Stability against breakup of a biexciton with hole mass 2 and electron masses 10 and 1 in a plane

Four point charges move in a continuous plane, with H = Σ pᵢ²/2mᵢ + Σᵢ<ⱼ qᵢqⱼ/rᵢⱼ and ħ = 1. Particles 1 to 4 have charges −1, +1, +1, −1 and masses 10, 2, 2, 1. E is the bottom of the spectrum, at zero total momentum, with identical particles symmetric in space. Labels such as 12 name groups of particles. Is there a bound state, and by how much?

All bounds are rounded outwards (lower ones down, upper ones up), with T and the required −V rounded up. Percentages come from the printed numbers and, except the first trial function's, are rounded down.

By the HVZ theorem the continuum starts at the lowest breakup into two fragments. A trial energy proves binding only against lower bounds on those. A fragment with no attraction counts as 0, and a pair with attraction −g/r and ν = 1/mᵢ + 1/mⱼ has −2g²/ν. Triples are bounded below by a verified local energy (Barta) or by their pairs. Upper bounds come from Gaussians or from their own breakups. Rounded outwards:
12, 13: g = 1, ν = 0.6, energy [−3.3334, −3.3333]
24, 34: g = 1, ν = 1.5, energy [−1.3334, −1.3333]
123: [−3.7399, −3.7146], at least 11% below its pair 12
124, 134: [−3.3468, −3.3333], not shown to be below its pair 12
234: [−1.5287, −1.5181], at least 13% below its pair 24

The breakups, up to symmetry, are:
fragments | their charges | energy
12 + 34 | 0, 0 | [−4.6668, −4.6666]
123 + 4 | +1, −1 | [−3.7399, −3.7146]
124 + 3 | −1, +1 | [−3.3468, −3.3333]
234 + 1 | +1, −1 | [−1.5287, −1.5181]
14 + 23 | −2, +2 | 0
The lowest is 12 + 34.

A first trial function is exp(−Σ aᵢⱼrᵢⱼ²), with a₁₂ = a₁₃ = 1.9, a₂₄ = a₃₄ = 0.30 and the rest zero. Its kinetic energy is Σaν ≈ (2 × 1.9 × 0.6 + 2 × 0.30 × 1.5) ≈ 3.18. Each ⟨1/r⟩ is √(2π/Ω), where Ω is the pair's resistance in a network of conductances aᵢⱼ: Ω₁₂ = Ω₁₃ = 0.4904, Ω₁₄ = 1.930, Ω₂₃ = 0.9091, Ω₂₄ = Ω₃₄ = 1.894. The potential energy is −2 × 3.579 + 1.804 + 2.629 − 2 × 1.821 ≈ −6.37. The total, about −3.19, is 32% short of −4.6668.

Sums of such Gaussians, symmetrized and with every aᵢⱼ locally optimized as a random search adds terms, under a growing cap on their widths, give in ball arithmetic the upper bounds U. Margins are relative, and rounded down.
Gaussians | U | margin below −4.6668 | seconds
1 | −3.89 | −16.7% | 0.02
3 | −4.69 | 0.497% | 0.07
8 | −4.99 | 6.92% | 0.2
20 | −5.1104 | 9.50% | 0.9
60 | −5.1338 | 10.0% | 2.2
200 | −5.1357 | 10.0% | 11

U first passes −4.6668 with three Gaussians. The system is bound, by at least 0.468. A separate splitting of H into triples gives E ≥ −5.897, so the binding energy is at most 1.24.

In the last trial state (⟨1/r⟩ is rounded so as to raise the energy, and ⟨r⟩ is uncertified):
pairs | qᵢqⱼ | ⟨1/r⟩ | ⟨r⟩ | ⟨r⟩ of the pair alone
12, 13 | −1 | 4.8151 | 0.481 | 0.300
14 | +1 | 1.7827 | 0.888 | –
23 | +1 | 2.1467 | 0.745 | –
24, 34 | −1 | 2.2852 | 0.832 | 0.750
Its potential energy is thus V ≤ −10.271, and its kinetic energy is found to be T ≤ 6.3487/m₁ + 3.5167/m₂ + 3.5167/m₃ + 0.98421/m₄. For other masses the same state, best dilated, gives E ≤ −V²/(4T). That proves binding if it's below each breakup whose fragments don't have opposite charges, since a 1/r tail binds any that do. For example:
change | T | E ≤ | those breakups ≥ | verdict
m₁ × 0.8 | 5.2945 | −4.981 | −4.534 (12 + 34) | bound
m₁ × 1.25 | 5.0089 | −5.265 | −4.782 (12 + 34) | bound
m₂ × 0.8 | 5.5754 | −4.730 | −4.565 (13 + 24) | bound
m₂ × 1.25 | 4.7842 | −5.512 | −5.334 (12 + 34) | bound
m₄ × 0.8 | 5.3819 | −4.900 | −4.477 (12 + 34) | bound
m₄ × 1.25 | 4.9390 | −5.339 | −4.872 (12 + 34) | bound
m₂ and m₃ × 0.8 | 6.0150 | −4.384 | −3.990 (12 + 34) | bound
m₂ and m₃ × 1.25 | 4.4325 | −5.949 | −5.429 (12 + 34) | bound
At the original masses it's enough that −V ≥ 9.7914 > √(4 × 5.1358 × 4.6668). The repulsions add up to at most 3.930 and can only raise thresholds, so they could all be 12% stronger.